An entropy bound for a polygonal well

A particle in the plane has H = −∇² + N (ħ²/2m = 1), where N = max[y − x, −3y, 6x − y, 3x + 3y, 3y − x]. Enclose its lowest energy E₀.

Bounds are rounded outwards (lower ones down, upper ones up). Percentage gaps come from the rounded numbers as printed.

Cut the polygon N ≤ 1 into triangles from the origin. The polygon's sides are
  y − x = 1 from (−1, 0) to (−4/3, −1/3): area 1/6, |∇N|² = 2
  −3y = 1 from (−4/3, −1/3) to (1/9, −1/3): area 13/54, |∇N|² = 9
  6x − y = 1 from (1/9, −1/3) to (4/21, 1/7): area 5/126, |∇N|² = 37
  3x + 3y = 1 from (4/21, 1/7) to (0, 1/3): area 2/63, |∇N|² = 18
  3y − x = 1 from (0, 1/3) to (−1, 0): area 1/6, |∇N|² = 10
So its area is A = 1/6 + 13/54 + 5/126 + 2/63 + 1/6 = 122/189, and |∇N|² has the mean μ = (1/3 + 13/6 + 185/126 + 4/7 + 5/3)/(122/189) = 1173/122.

The logarithmic Sobolev inequality and Gibbs's principle give βE₀ ≥ 2 + ln(πβ/Z) for every β > 0, where Z = ∫exp(−βN) = 2A/β². The best β makes the right side 3. The logarithmic Sobolev bound is E₀ ≥ 3(π/(2eA))^(1/3) = 3(189π/(244e))^(1/3) > 2.89.

The state exp(−aN²/2) has the energy μa + √(π/(4a)). The best width of the trial state gives E₀ ≤ 3(πμ/16)^(1/3) = 3(1173π/1952)^(1/3) < 3.71.

So 2.89 ≤ E₀ ≤ 3.71, a gap of 22% of the upper bound. A grid gives about 3.20 (uncertified).